A sum of squares for free fermions on an infinite decorated chain of four sites per cell

The c are fermion operators, and n = c†c. The number of particles is free. H is the sum of h over all shifts of the site numbers by multiples of 4. Enclose the ground-state energy per cell, e₀, for
  (a) h = −n₂ + n₃ − (c†₁c₂ + 3c†₁c₄ + 3c†₃c₄ + 3c†₃c₈ + h.c.)
  (b) h = 2n₃ − (3c†₁c₂ + 3c†₁c₄ + 3c†₃c₄ + 3c†₃c₈ + h.c.)

Bounds are rounded outwards (lower ones down, upper ones up). Percentages come from the rounded numbers as printed.

(a) The aim is to write the energy as a constant plus squares A†A, whose means cannot be negative. H is unchanged by complex conjugation and shifts. Average the ground state over the group that these generate, and write ≃ between operators that then have equal means. Then h ≃ −n₂ + n₃ − 2c†₁c₂ − 6c†₁c₄ − 6c†₃c₄ − 6c†₃c₈. Take
  A₁ = c₁ − c₂
    A₁†A₁ = n₁ + n₂ − (c†₁c₂ + h.c.) ≃ n₁ + n₂ − 2c†₁c₂
  A₂ = 3c₃ + 3c₅ + 3c₇ − 5c₈
    A₂†A₂ = 9n₃ + 9n₅ + 9n₇ + 25n₈ + (9c†₃c₅ + 9c†₃c₇ − 15c†₃c₈ + 9c†₅c₇ − 15c†₅c₈ − 15c†₇c₈ + h.c.) ≃ 9n₁ + 18n₃ + 25n₄ + 18c†₁c₃ − 30c†₁c₄ − 30c†₃c₄ + 18c†₃c₅ + 18c†₃c₇ − 30c†₃c₈
  A₃ = 3c†₃ + 3c†₅ + 3c†₇ + 5c†₈
    A₃†A₃ = 52 − 9n₃ − 9n₅ − 9n₇ − 25n₈ − (9c†₃c₅ + 9c†₃c₇ + 15c†₃c₈ + 9c†₅c₇ + 15c†₅c₈ + 15c†₇c₈ + h.c.) ≃ 52 − 9n₁ − 18n₃ − 25n₄ − 18c†₁c₃ − 30c†₁c₄ − 30c†₃c₄ − 18c†₃c₅ − 18c†₃c₇ − 30c†₃c₈
  A₄ = c†₁ + 2c†₂
    A₄†A₄ = 5 − n₁ − 4n₂ − (2c†₁c₂ + h.c.) ≃ 5 − n₁ − 4n₂ − 4c†₁c₂
Let W = 3A₁†A₁ + A₂†A₂ + A₃†A₃ + 3A₄†A₄, and compare it with the energy term by term:
operator | coefficient in W | in 10h
c†₁c₂ | 3·(−2) + 3·(−4) = −18 | −20
c†₁c₄ | −30 − 30 = −60 | −60
c†₃c₄ | −30 − 30 = −60 | −60
c†₃c₈ | −30 − 30 = −60 | −60
n₂ | 3 + 3·(−4) = −9 | −10
n₃ | 18 − 18 = 0 | 10
n₁ | 3 + 9 − 9 + 3·(−1) = 0 | 0
c†₃c₅ | 18 − 18 = 0 | 0
c†₃c₇ | 18 − 18 = 0 | 0
c†₁c₃ | 18 − 18 = 0 | 0
n₄ | 25 − 25 = 0 | 0
1 | 52 + 3·5 = 67 | 0
So 10h ≃ W − 67 − n₂ + 10n₃ − 2c†₁c₂. As ⟨W⟩ ≥ 0 and products of n's have means in [0, 1] and the other terms in [−½, ½], e₀ ≥ (−67 − 1 − 1)/10 = −69/10 = −6.9.

For an upper bound, take the state (unnormalized; a ket lists its sites' occupations, and its own creation operators stand in the order of those sites), repeated every four sites:
  2|1100⟩ + 4|1010⟩ + |1001⟩ + 4|0110⟩ − 2|0101⟩ − 6|0011⟩ on sites 3, 5, 6 and 8, with ⟨c†₅c₆⟩ = 20/77, ⟨c†₅c₈⟩ = 26/77, ⟨c†₃c₈⟩ = 4/11, ⟨n₆⟩ = 68/77, ⟨n₃⟩ = 3/11
The blocks are created one after another. Between two of them, hopping has mean 0, and densities are independent. This gives −2·(20/77) − 6·(26/77) − 6·(4/11) = −52/11 from the hopping and −68/77 + 3/11 = −47/77 from the site terms. So ⟨h⟩ = −411/77 ≤ −5.3376.

Hence −6.9 ≤ e₀ ≤ −5.3376, a gap of 33% of the energy that the trial state gains by hopping (4.727). A ring of 12 sites gives −6.173 (uncertified).

(b) Average as before. Then h ≃ 2n₃ − 6c†₁c₂ − 6c†₁c₄ − 6c†₃c₄ − 6c†₃c₈. Take
  A₁ = 9c₁ − 8c₂ − 4c₄
    A₁†A₁ = 81n₁ + 64n₂ + 16n₄ − (72c†₁c₂ + 36c†₁c₄ − 32c†₂c₄ + h.c.) ≃ 81n₁ + 64n₂ + 16n₄ − 144c†₁c₂ − 72c†₁c₄ + 64c†₂c₄
  A₂ = 2c₃ − 2c₄ − c₅ − c₇
    A₂†A₂ = 4n₃ + 4n₄ + n₅ + n₇ − (4c†₃c₄ + 2c†₃c₅ + 2c†₃c₇ − 2c†₄c₅ − 2c†₄c₇ − c†₅c₇ + h.c.) ≃ n₁ + 5n₃ + 4n₄ + 2c†₁c₃ − 8c†₃c₄ − 4c†₃c₅ − 4c†₃c₇ + 4c†₄c₅ + 4c†₄c₇
  A₃ = 6c₃ − c₄ + 2c₅ + 2c₇ − 5c₈
    A₃†A₃ = 36n₃ + n₄ + 4n₅ + 4n₇ + 25n₈ − (6c†₃c₄ − 12c†₃c₅ − 12c†₃c₇ + 30c†₃c₈ + 2c†₄c₅ + 2c†₄c₇ − 5c†₄c₈ − 4c†₅c₇ + 10c†₅c₈ + 10c†₇c₈ + h.c.) ≃ 4n₁ + 40n₃ + 26n₄ + 8c†₁c₃ − 20c†₁c₄ − 32c†₃c₄ + 24c†₃c₅ + 24c†₃c₇ − 60c†₃c₈ − 4c†₄c₅ − 4c†₄c₇ + 10c†₄c₈
  A₄ = 4c†₃ + c†₄ + 3c†₅ + 3c†₇ + 7c†₈
    A₄†A₄ = 84 − 16n₃ − n₄ − 9n₅ − 9n₇ − 49n₈ − (4c†₃c₄ + 12c†₃c₅ + 12c†₃c₇ + 28c†₃c₈ + 3c†₄c₅ + 3c†₄c₇ + 7c†₄c₈ + 9c†₅c₇ + 21c†₅c₈ + 21c†₇c₈ + h.c.) ≃ 84 − 9n₁ − 25n₃ − 50n₄ − 18c†₁c₃ − 42c†₁c₄ − 50c†₃c₄ − 24c†₃c₅ − 24c†₃c₇ − 56c†₃c₈ − 6c†₄c₅ − 6c†₄c₇ − 14c†₄c₈
  A₅ = 9c†₁ + 8c†₂ + 4c†₄
    A₅†A₅ = 161 − 81n₁ − 64n₂ − 16n₄ − (72c†₁c₂ + 36c†₁c₄ + 32c†₂c₄ + h.c.) ≃ 161 − 81n₁ − 64n₂ − 16n₄ − 144c†₁c₂ − 72c†₁c₄ − 64c†₂c₄
Let W = A₁†A₁ + 6A₂†A₂ + 3A₃†A₃ + 2A₄†A₄ + A₅†A₅:
operator | in W | in 48h
c†₁c₂ | −144 − 144 = −288 | −288
c†₁c₄ | −72 + 3·(−20) + 2·(−42) − 72 = −288 | −288
c†₃c₄ | 6·(−8) + 3·(−32) + 2·(−50) = −244 | −288
c†₃c₈ | 3·(−60) + 2·(−56) = −292 | −288
n₃ | 6·5 + 3·40 + 2·(−25) = 100 | 96
n₁ | 81 + 6 + 3·4 + 2·(−9) − 81 = 0 | 0
n₂ | 64 − 64 = 0 | 0
c†₂c₄ | 64 − 64 = 0 | 0
n₄ | 16 + 6·4 + 3·26 + 2·(−50) − 16 = 2 | 0
c†₃c₅ | 6·(−4) + 3·24 + 2·(−24) = 0 | 0
c†₃c₇ | 6·(−4) + 3·24 + 2·(−24) = 0 | 0
c†₄c₅ | 6·4 + 3·(−4) + 2·(−6) = 0 | 0
c†₄c₇ | 6·4 + 3·(−4) + 2·(−6) = 0 | 0
c†₁c₃ | 6·2 + 3·8 + 2·(−18) = 0 | 0
c†₄c₈ | 3·10 + 2·(−14) = 2 | 0
1 | 2·84 + 161 = 329 | 0
So 48h ≃ W − 329 − 4n₃ − 2n₄ − 44c†₃c₄ + 4c†₃c₈ − 2c†₄c₈. Thus e₀ ≥ (−329 − 4 − 2 − 22 − 2 − 1)/48 = −15/2 = −7.5.

For an upper bound, take the state, repeated every four sites:
  3|1100⟩ + 3|1010⟩ + |1001⟩ + 3|0110⟩ − 4|0101⟩ − 5|0011⟩ on sites 3, 5, 6 and 8, with ⟨c†₅c₆⟩ = 29/69, ⟨c†₅c₈⟩ = 6/23, ⟨c†₃c₈⟩ = 9/23, ⟨n₃⟩ = 19/69
This gives −6·(29/69) − 6·(6/23) − 6·(9/23) = −148/23 from the hopping and 2·(19/69) = 38/69 from the site terms. So ⟨h⟩ = −406/69 ≤ −5.8840.

Hence −7.5 ≤ e₀ ≤ −5.8840, a gap of 25% of the energy that the trial state gains by hopping (6.435). A ring of 12 sites gives −6.799.